Grand potential of free fermions on the medial trellis lattice at T = 1

The infinite medial trellis lattice has sites A to E in each cell (r₁,r₂). The bonds are A–B, A–B(1,0), A–D(1,−1), A–E(0,−1), B–C, B–C(−1,0), C–D, C–E, D–E, D–E(−1,0) and their translates, where a bare letter means cell 0. Spinless fermions hop with the one-particle matrix h, whose elements are −1 on every bond, at zero chemical potential. With Boltzmann's constant 1, bound W = −T ln 2 − Ω, where Ω is the grand potential per site.

Bounds are rounded outwards (lower ones down, upper ones up), and the gaps between them come from the printed numbers.

Over h's eigenvalues ε, Ω = ⟨ε⟩/2 − T⟨ln 2cosh(ε/2T)⟩. So W is the mean of g(x) = ln cosh((1/2)√x) over the spectrum of x = h². As a sum of T ln(1 + x/ν²) over Matsubara frequencies ν, g has derivatives of alternating sign. The largest absolute row sum of h is 4, so x ≤ 16.

Summing the squares in a row of hᵏ gives the diagonal of h²ᵏ.
At A and C, h²: 4×1² = 4; h⁴: 4² + 2² + 10×1² = 30; h⁶: 2×8² + 2×7² + 2×3² + 10×2² + 8×1² = 292.
At B, h²: 4×1² = 4; h⁴: 4² + 2×2² + 8×1² = 32; h⁶: 4×8² + 10×2² + 12×1² = 308; h⁸: 32² + 2×20² + 4×13² + 4×12² + 8×4² + 12×3² + 4×2² + 8×1² = 3336.
At D and E, h²: 4×1² = 4; h⁴: 4² + 12×1² = 28; h⁶: 4×7² + 4² + 2×3² + 8×2² + 10×1² = 272; h⁸: 28² + 2×16² + 2×14² + 4×13² + 4×12² + 6×4² + 6×3² + 6×2² + 14×1² = 3128.

For k = 0, 1, …, the moments mₖ = ⟨xᵏ⟩ begin 1, 4, 148/5, 1436/5, 3220, 39292, 2533204/5, 6789164. The means of (16 − x)xᵏ begin 12, 172/5, 932/5, 6876/5, 12228, 610156/5.

A Gauss, Radau or Lobatto rule replaces the spectrum by a few weighted nodes with the same moments up to order K, fixing none, one or both ends of x's range as nodes. The others are the roots of a polynomial that is orthogonal under the weight which vanishes at those ends. The rule integrates a Hermite interpolant of g, whose remainder has one sign, so rules with a node at 0 give lower bounds and the others upper bounds.
K = 1: Lobatto gives (3/4) g(0) + (1/4) g(16), so W ≥ 0.331.
   Gauss gives g(4), so W ≤ 0.434.
K = 2: Radau gives (17/37) g(0) + (20/37) g(37/5), so W ≥ 0.395.
   Radau gives (180/197) g(43/15) + (17/197) g(16) ≈ 0.2945 + 0.1143, so W ≤ 0.409.
K = 3: Lobatto gives (823/2330) g(0) + 0.59997 g(233/43) + (213/4550) g(16) ≈ 0 + 0.33826 + 0.06203, so W ≥ 0.4002.
   Gauss, from the roots of 85x² − 1055x + 1704, gives 0.7567 g(1.909) + 0.24333 g(10.503) ≈ 0.1678 + 0.2350, so W ≤ 0.4028.
K = 4: Radau, from the roots of 213x² − 3421x + 10022, gives 0.2637 g(0) + 0.597191 g(3.85469) + 0.13911 g(12.206) ≈ 0 + 0.25075 + 0.15075, so W ≥ 0.40150.
   Radau, from the roots of 823x² − 7883x + 9814, gives 0.652213 g(1.47081) + 0.3197834 g(8.107564) + 0.0280035 g(16) ≈ 0.113210 + 0.251644 + 0.037105, so W ≤ 0.40196.
K = 5: Lobatto, from the roots of 4907x² − 64182x + 151611, gives 0.2169 g(0) + 0.570882 g(3.09417) + 0.193198 g(9.98551) + 0.0190257 g(16) ≈ 0 + 0.197102 + 0.179364 + 0.025209, so W ≥ 0.401675.
   Gauss, from the roots of 6607x³ − 135034x² + 669803x − 579736, gives 0.5384016 g(1.093835) + 0.3750747 g(6.020937) + 0.08652369 g(13.32325) ≈ 0.0704862 + 0.2311233 + 0.1001564, so W ≤ 0.401766.
K = 6: Radau, from the roots of 72467x³ − 1802312x² + 12505829x − 21473068, gives 0.1856123 g(0) + 0.5309278 g(2.571514) + 0.2289481 g(8.135562) + 0.05451182 g(14.16372) ≈ 0 + 0.155003 + 0.180664 + 0.066043, so W ≥ 0.401710.
   Radau, from the roots of 25295x³ − 421504x² + 1649849x − 1081012, gives 0.4423714 g(0.8176330) + 0.4099870 g(4.681818) + 0.1330559 g(11.16408) + 0.0145857 g(16) ≈ 0.0437510 + 0.2039632 + 0.1346882 + 0.0193261, so W ≤ 0.401729.

Gaps are relative to the last row's midpoint, W ≈ 0.402.
K | W ≥ | W ≤ | gap/W
6 | 0.401710 | 0.401729 | 0.0047%
7 | 0.4017156 | 0.4017194 | 0.00095%
8 | 0.40171706 | 0.40171785 | 0.00020%
9 | 0.40171732 | 0.40171749 | 4.2×10⁻⁵%
These rules and 20 exact moments took 0.1 s. The high-temperature series begins 1/2 − 37/240 + 359/3600 − 391/4608 ≈ 0.3607. At K = 8, knowing only x ≤ 32 gives W ≤ 0.40171851, and having no ceiling W ≤ 0.40171936, which multiply the gap by 1.8 and 2.9.

Now reverse the hopping's sign on the bond D–E and its translates.
At A and C, h²: 4×1² = 4; h⁴: 4² + 2² + 10×1² = 30; h⁶: 2×8² + 2×7² + 6×2² + 10×1² = 260.
At B, h²: 4×1² = 4; h⁴: 4² + 2×2² + 8×1² = 32; h⁶: 4×8² + 6×2² + 12×1² = 292.
At D and E, h²: 4×1² = 4; h⁴: 4² + 12×1² = 28; h⁶: 4×7² + 2×2² + 12×1² = 216.
The moments become 1, 4, 148/5, 1244/5, 11108/5, 20692, …, first differing at m₃. With the same K for both models, it takes K = 3 to prove that this raises Ω, by W ≤ 0.3989 against the old bound, W ≥ 0.4002.